The total spin of the ground state of a Heisenberg magnet on a graph of six sites and eleven bonds

Site i has spin sᵢ and spin vector Sᵢ (ħ = 1). How large can the total spin of a ground state be, and how much does a larger spin cost?
  (a) H = 3S₁·S₂ + S₁·S₃ + S₁·S₄ + S₂·S₃ + S₂·S₄ + 3S₂·S₅ + S₃·S₅ + S₃·S₆ + S₄·S₅ + S₄·S₆ + 3S₅·S₆, with all spins 1
  (b) H = S₁·S₂ + S₁·S₃ + S₁·S₄ + S₂·S₃ + S₂·S₄ + 2S₂·S₅ + S₃·S₅ + S₃·S₆ + S₄·S₅ + S₄·S₆ + S₅·S₆, with all spins 1/2
  (c) H = 3S₁·S₂ + 3S₁·S₃ + 3S₁·S₄ + 3S₂·S₃ + 3S₂·S₄ + 5S₂·S₅ + 3S₃·S₅ + 3S₃·S₆ + 3S₄·S₅ + 3S₄·S₆ + 3S₅·S₆, with spin 3/2 on sites 1, 3, 4 and 6; 1/2 on sites 2 and 5

Bounds are rounded outwards (lower ones down, upper ones up). Percentages come from the rounded numbers as printed.

(a) First take the state with
  S₁ + S₅ (spin 2) and S₂ + S₆ (spin 2) coupled to spin 0, with scalar product −6
  S₃ᶻ = S₄ᶻ = 1
In a group of sites at its largest spin p, Sᵢ acts as sᵢ/p times the group's spin, and an inner bond gives sᵢsⱼ. A bond between separate factors of the state gives ⟨Sᵢᶻ⟩⟨Sⱼᶻ⟩. This gives ⟨H⟩ = 3·(−3/2) + 3·(−3/2) + 3·(−3/2) = −27/2 = −13.5.

If the spins of two groups of sites add up to p ≥ q, the scalar product of their spin vectors is at least −q(p + 1). Over all pairs of a group with total spin S, Σ Sᵢ·Sⱼ = [S(S+1) − Σ sᵢ(sᵢ+1)]/2. When a block's field μ equals one of its allowed values of S, S(S+1)/2 − μS is least there. A multiplet of spin 3 or more has a member with Σᵢ Sᵢᶻ ≥ 3. On it, write H as the sum of the left sides in
  S₂·S₅ ≥ −1·2 = −2
  S₂·(S₁ + S₅) ≥ −1·3 = −3
  S₅·(S₂ + S₆) ≥ −3
  S₁·S₂ + S₁·S₃ + S₂·S₃ − 2(S₁ + S₂ + S₃)ᶻ ≥ (6 − 3·2)/2 − 4 = −4
  S₁·S₂ + S₁·S₄ + S₂·S₄ − 2(S₁ + S₂ + S₄)ᶻ ≥ −4
  S₃·S₅ + S₃·S₆ + S₅·S₆ − 2(S₃ + S₅ + S₆)ᶻ ≥ −4
  S₄·S₅ + S₄·S₆ + S₅·S₆ − 2(S₄ + S₅ + S₆)ᶻ ≥ −4
  4Σᵢ Sᵢᶻ ≥ 12
The shared terms add up: 1 + 1 + 1 = 3 for S₂·S₅, S₁·S₂, S₅·S₆; −1·2 − 1·2 + 4 = 0 for S₁ᶻ, S₂ᶻ, S₃ᶻ, S₄ᶻ, S₅ᶻ, S₆ᶻ. So its energy is at least −12.

Every ground state therefore has spin at most 2, and reaching spin 3 costs at least −12 + 27/2 = 3/2 = 1.5. Numerically (uncertified) the two energies are −15.410 and −10.410, so that is 30% of the true cost.

(b) First take 3a + 2b − c, where a = (1,3)(2,5)(4,6), b = (1,4)(2,5)(3,6), c = (1,6)(2,3)(4,5) are products of singlets (↑↓ − ↓↑)/√2. Between two of them, Sᵢ·Sⱼ is −3/4 or 3/4 times the overlap if their bonds link i to j in an odd or even number of steps, and otherwise 0. So
  ⟨a|H|a⟩ = (3/4)(−1 − 2 − 1) = −3
  ⟨a|b⟩ = 1/2, ⟨a|H|b⟩ = (3/8)(−1 − 1 − 2 − 1 − 1) = −9/4
  ⟨a|c⟩ = 1/4, ⟨a|H|c⟩ = (3/16)(1 − 1 + 1 − 1 + 1 − 2 + 1 + 1 − 1 − 1 + 1) = 0
  ⟨b|H|b⟩ = (3/4)(−1 − 2 − 1) = −3
  ⟨b|c⟩ = −1/4, ⟨b|H|c⟩ = (−3/16)(−1 + 1 − 1 − 1 + 1 − 2 + 1 − 1 − 1 + 1 − 1) = 3/4
  ⟨c|H|c⟩ = (3/4)(−1 − 1) = −3/2
and ⟨H⟩ = [9·(−3) + 12·(−9/4) + 4·(−3) − 4·(3/4) − 3/2]/[9 + 12·(1/2) − 6·(1/4) + 4 − 4·(−1/4) + 1] = −47/13 ≤ −3.6153.

Two groups of sites whose spins add up to p and q have, at total spin S, a scalar product of at least [S(S+1) − p(p+1) − q(q+1)]/2. A multiplet of spin 1 or more has a member with Σᵢ Sᵢᶻ ≥ 1. On it, write H as the sum of the left sides in
  (4/7)[S₂·S₅ − (S₂ + S₅)ᶻ] ≥ (4/7)[(2 − 2·(3/4))/2 − 1] = −3/7
  (1/7)S₂·(S₁ + S₅) ≥ −(1/7)·(1/2)·2 = −1/7
  (1/7)S₅·(S₂ + S₆) ≥ −1/7
  (4/7)[(S₁ + S₆)·(S₃ + S₄) − (S₁ + S₃ + S₄ + S₆)ᶻ] ≥ (4/7)[(2 − 2·2)/2 − 1] = −8/7
  (3/7)[S₁·S₂ + S₁·S₃ + S₂·S₃] ≥ (3/7)(3/4 − 3·(3/4))/2 = −9/28
  (3/7)[S₁·S₂ + S₁·S₄ + S₂·S₄] ≥ −9/28
  (4/7)[S₂·S₃ + S₂·S₅ + S₃·S₅] ≥ (4/7)(3/4 − 3·(3/4))/2 = −3/7
  (4/7)[S₂·S₄ + S₂·S₅ + S₄·S₅] ≥ −3/7
  (3/7)[S₃·S₅ + S₃·S₆ + S₅·S₆] ≥ −9/28
  (3/7)[S₄·S₅ + S₄·S₆ + S₅·S₆] ≥ −9/28
  (4/7)Σᵢ Sᵢᶻ ≥ 4/7
Here 4/7 + 1/7 + 1/7 + 4/7 + 4/7 = 2 for S₂·S₅; −4/7 + 4/7 = 0 for S₂ᶻ, S₅ᶻ, S₁ᶻ, S₆ᶻ, S₃ᶻ, S₄ᶻ; 1/7 + 3/7 + 3/7 = 1 for S₁·S₂, S₅·S₆; 4/7 + 3/7 = 1 for S₁·S₃, S₁·S₄, S₃·S₆, S₄·S₆, S₃·S₅, S₄·S₅; 3/7 + 4/7 = 1 for S₂·S₃, S₂·S₄. So its energy is at least −24/7 ≥ −3.4286.

Every ground state therefore has spin 0, and reaching spin 1 costs at least −24/7 + 47/13 = 17/91 ≥ 0.1868. Numerically the two energies are −3.618 and −2.618, so that is 19% of the true cost.

(c) First take the state with
  S₁ + S₆ (spin 3) and S₃ + S₄ (spin 3) coupled to spin 0, with scalar product −12
  the singlet S₂·S₅ = −3/4
This gives ⟨H⟩ = 3·(−3) + 3·(−3) + 5·(−3/4) + 3·(−3) + 3·(−3) = −159/4 = −39.75.

A multiplet of spin 3 or more has a member with Σᵢ Sᵢᶻ ≥ 3. On it, write H as the sum of the left sides in
  (28/9)[S₂·S₅ − (S₂ + S₅)ᶻ] ≥ (28/9)[(2 − 2·(3/4))/2 − 1] = −7/3
  (7/18)[(S₁ + S₆)·(S₃ + S₄) − 3(S₁ + S₃ + S₄ + S₆)ᶻ] ≥ (7/18)[(12 − 2·12)/2 − 9] = −35/6
  (5/9)[(S₃ + S₄)·(S₁ + S₂ + S₆) − (7/2)(S₁ + S₂ + S₃ + S₄ + S₆)ᶻ] ≥ (5/9)[(63/4 − 12 − 63/4)/2 − 49/4] = −365/36
  (5/9)[(S₃ + S₄)·(S₁ + S₅ + S₆) − (7/2)(S₁ + S₃ + S₄ + S₅ + S₆)ᶻ] ≥ −365/36
  (3/2)[S₁·S₂ + S₁·S₃ + S₂·S₃ − (3/2)(S₁ + S₂ + S₃)ᶻ] ≥ (3/2)[(15/4 − 2·(15/4) − 3/4)/2 − 9/4] = −27/4
  (3/2)[S₁·S₂ + S₁·S₄ + S₂·S₄ − (3/2)(S₁ + S₂ + S₄)ᶻ] ≥ −27/4
  (17/18)[S₂·S₃ + S₂·S₅ + S₃·S₅] ≥ (17/18)(3/4 − 2·(3/4) − 15/4)/2 = −17/8
  (17/18)[S₂·S₄ + S₂·S₅ + S₄·S₅] ≥ −17/8
  (3/2)[S₃·S₅ + S₃·S₆ + S₅·S₆ − (3/2)(S₃ + S₅ + S₆)ᶻ] ≥ −27/4
  (3/2)[S₄·S₅ + S₄·S₆ + S₅·S₆ − (3/2)(S₄ + S₅ + S₆)ᶻ] ≥ −27/4
  (86/9)Σᵢ Sᵢᶻ ≥ 86/3
Here 28/9 + 17/18 + 17/18 = 5 for S₂·S₅; −28/9 − (5/9)·(7/2) − (3/2)·(3/2) − (3/2)·(3/2) + 86/9 = 0 for S₂ᶻ, S₅ᶻ; 7/18 + 5/9 + 5/9 + 3/2 = 3 for S₁·S₃, S₁·S₄, S₃·S₆, S₄·S₆; −(7/18)·3 − (5/9)·(7/2) − (5/9)·(7/2) − (3/2)·(3/2) − (3/2)·(3/2) + 86/9 = 0 for S₁ᶻ, S₆ᶻ, S₃ᶻ, S₄ᶻ; 5/9 + 3/2 + 17/18 = 3 for S₂·S₃, S₂·S₄; 5/9 + 17/18 + 3/2 = 3 for S₃·S₅, S₄·S₅; 3/2 + 3/2 = 3 for S₁·S₂, S₅·S₆. So its energy is at least −1117/36 ≥ −31.0278.

Every ground state therefore has spin at most 2, and reaching spin 3 costs at least −1117/36 + 159/4 = 157/18 ≥ 8.7222. Numerically the two energies are −40.520 and −24.250, so that is 54% of the true cost.